Adding strictly correlated electrons to 7 sites of a kagome lattice

A finite lattice model has any number of electrons, at most one per site. Along two unit vectors at 60°, the sites are A (2,0), B (1,1), C (3,1), D (0,2), E (2,2), F (1,3), G (0,4):

    A
   B   C
  D   E
     F
    G

The Coulomb pair energy 36/r is rounded to w = 36, 21, 18, 14, 12, 10 at squared distances r² = 1, 3, 4, 7, 9, 12. For 0 ≤ x ≤ 0.8 the mean occupations are ρ = A x, B 0.4, C 0.4, D 0.2 + x, E 0.8, F 0.9, G 0.7. A plan is a mixture of configurations (lists of occupied sites) with these means, and V(x) is the least mean repulsion of any plan.

The pair energies are
   B  C  D  E  F  G
A 36 21 18 18 14 10
B    18 36 21 18 14
C       14 36 18 12
D          18 21 18
E             36 18
F                36

Lower bounds. For a potential u on the sites, let c be the least of repulsion minus summed u over the 128 configurations. Averaging over a plan gives V(x) ≥ c + Σ u_i ρ_i(x), a line of slope u_A + u_D. Each u below is optimal at the stated x, and a configuration that attains c is in brackets.
1. At x = 0, u = (42, 53, 66, 53, 93, 93, 68) has c = 132 − 296 = −164 (AEFG) and Σuρ = 263.9 + 95x, so V ≥ 99.9 + 95x.
2. At x = 0.8, u = (88, 111, 88, 97, 113, 113, 82) has c = 236 − 522 = −286 (ABDEF) and Σuρ = 348.5 + 185x, so V ≥ 62.5 + 185x.
3. Lines 1 and 2 cross at x ≈ 0.42, where u = (64, 89, 82, 89, 109, 109, 82) has c = 207 − 453 = −246 (ADEFG) and Σuρ = 328.9 + 153x, so V ≥ 82.9 + 153x.
4. Lines 1 and 3 cross at x ≈ 0.29, where u = (50, 61, 68, 64, 95, 98, 71) has c = 125 − 307 = −182 (ADEF) and Σuρ = 278.3 + 114x, so V ≥ 96.3 + 114x.
5. Lines 2 and 3 cross at x ≈ 0.64, where u = (80, 103, 86, 89, 111, 111, 82) has c = 221 − 487 = −266 (ABEFG) and Σuρ = 339.5 + 169x, so V ≥ 73.5 + 169x.
6. Lines 1 and 4 cross at x ≈ 0.19, where u = (44, 55, 68, 55, 95, 95, 68) has c = 132 − 302 = −170 (AEFG) and Σuρ = 269.3 + 99x, so V ≥ 99.3 + 99x.
7. Lines 3 and 4 cross at x ≈ 0.34, where u = (61, 72, 79, 75, 106, 109, 82) has c = 207 − 433 = −226 (ADEFG) and Σuρ = 315.7 + 136x, so V ≥ 89.7 + 136x.
8. Lines 3 and 5 cross at x ≈ 0.59, where u = (66, 91, 84, 89, 111, 111, 82) has c = 207 − 459 = −252 (ADEFG) and Σuρ = 333.9 + 155x, so V ≥ 81.9 + 155x.
9. Lines 2 and 5 cross at x ≈ 0.69, where u = (82, 105, 88, 91, 113, 113, 82) has c = 221 − 495 = −274 (ABEFG) and Σuρ = 344.9 + 173x, so V ≥ 70.9 + 173x.

Upper bounds. At both ends, and wherever the highest line changes, a plan attains it:
x = 0: 0.3 EFG + 0.2 BCFG + 0.2 BEF + 0.1 CDEG + 0.1 CEFG + 0.1 DEF costs 0.3·90 + 0.2·116 + 0.2·75 + 0.1·116 + 0.1·156 + 0.1·75 = 99.9.
Lines 1 and 6, x = 0.6/4 = 0.15: 0.25 DEF + 0.2 BCFG + 0.15 AEFG + 0.15 BEFG + 0.1 CDEG + 0.1 CEFG + 0.05 BEF costs 0.25·75 + 0.2·116 + 0.15·132 + 0.15·143 + 0.1·116 + 0.1·156 + 0.05·75 = 114.15.
Lines 6 and 4, x = 3/15 = 0.2: 0.2 AEFG + 0.2 BCFG + 0.2 BEFG + 0.2 DEF + 0.1 CDEF + 0.1 CDEG costs 0.2·132 + 0.2·116 + 0.2·143 + 0.2·75 + 0.1·143 + 0.1·116 = 119.1.
Lines 4 and 7, x = 6.6/22 = 0.3: 0.3 BEFG + 0.2 ADEF + 0.1 AEFG + 0.1 BCFG + 0.1 CDEF + 0.1 CDEG + 0.1 CDFG costs 0.3·143 + 0.2·125 + 0.1·132 + 0.1·116 + 0.1·143 + 0.1·116 + 0.1·119 = 130.5.
Lines 7 and 3, x = 6.8/17 = 0.4: 0.2 ADEF + 0.2 ADEFG + 0.2 BCFG + 0.2 BEFG + 0.1 CDEF + 0.1 CDEG costs 0.2·125 + 0.2·207 + 0.2·116 + 0.2·143 + 0.1·143 + 0.1·116 = 144.1.
Lines 3 and 8, x = 1/2 = 0.5: 0.3 ADEFG + 0.2 ADEF + 0.2 BCFG + 0.1 BCDEG + 0.1 BEFG + 0.1 CDEF costs 0.3·207 + 0.2·125 + 0.2·116 + 0.1·205 + 0.1·143 + 0.1·143 = 159.4.
Lines 8 and 5, x = 8.4/14 = 0.6: 0.3 ADEF + 0.3 ADEFG + 0.1 BCDEG + 0.1 BCDFG + 0.1 BCEFG + 0.1 BCFG costs 0.3·125 + 0.3·207 + 0.1·205 + 0.1·205 + 0.1·227 + 0.1·116 = 174.9.
Lines 5 and 9, x = 2.6/4 = 0.65: 0.3 ADEF + 0.25 ADEFG + 0.15 BCDFG + 0.1 BCDEG + 0.1 BCEFG + 0.05 ABEFG + 0.05 ACDFG costs 0.3·125 + 0.25·207 + 0.15·205 + 0.1·205 + 0.1·227 + 0.05·221 + 0.05·182 = 183.35.
Lines 9 and 2, x = 8.4/12 = 0.7: 0.3 ADEFG + 0.2 ADEF + 0.1 ABEFG + 0.1 ACDFG + 0.1 BCDEF + 0.1 BCDEG + 0.1 BCDFG costs 0.3·207 + 0.2·125 + 0.1·221 + 0.1·182 + 0.1·236 + 0.1·205 + 0.1·205 = 192.
x = 0.8: 0.4 ADEFG + 0.2 ABDEF + 0.2 ACDFG + 0.1 BCDEF + 0.1 BCDEG costs 0.4·207 + 0.2·236 + 0.2·182 + 0.1·236 + 0.1·205 = 210.5.
Mixing neighbouring plans attains it in between, so V is exact throughout. Its greatest sag below its end-to-end chord is 11.1, and relative to that the largest gap was 64% with 2 lines, 18% with 3, 8.6% with 4 to 6, 1.6% with 7 and 1.4% with 8.

At a kink two potentials are optimal, so their difference stops a combination of counts n from fluctuating:
x | slope | in every optimal plan
0.15 | 95 → 99 | n(ABCDEF) = 3
0.2 | 99 → 114 | 3n(D) + 2n(AB) + n(FG) = 4, and also n(ABD) = 1
0.3 | 114 → 136 | n(ABCDEFG) = 4
0.4 | 136 → 153 | 17n(B) + 14n(D) + 3n(ACE) = 20, and also n(BD) = 1
0.5 | 153 → 155 | n(ABCEF) = 3
0.6 | 155 → 169 | 7n(A) + 6n(B) + n(C) = 7, and also n(AB) = 1
0.65 | 169 → 173 | n(ABCDEF) = 4
0.7 | 173 → 185 | n(ABD) = 2
For any bias b between 114 and 136, V(x) − bx is least at x = 0.3. Of the slope's overall rise of 90, the kink where the total number is sharp carries 22 at x = 0.3 (four electrons).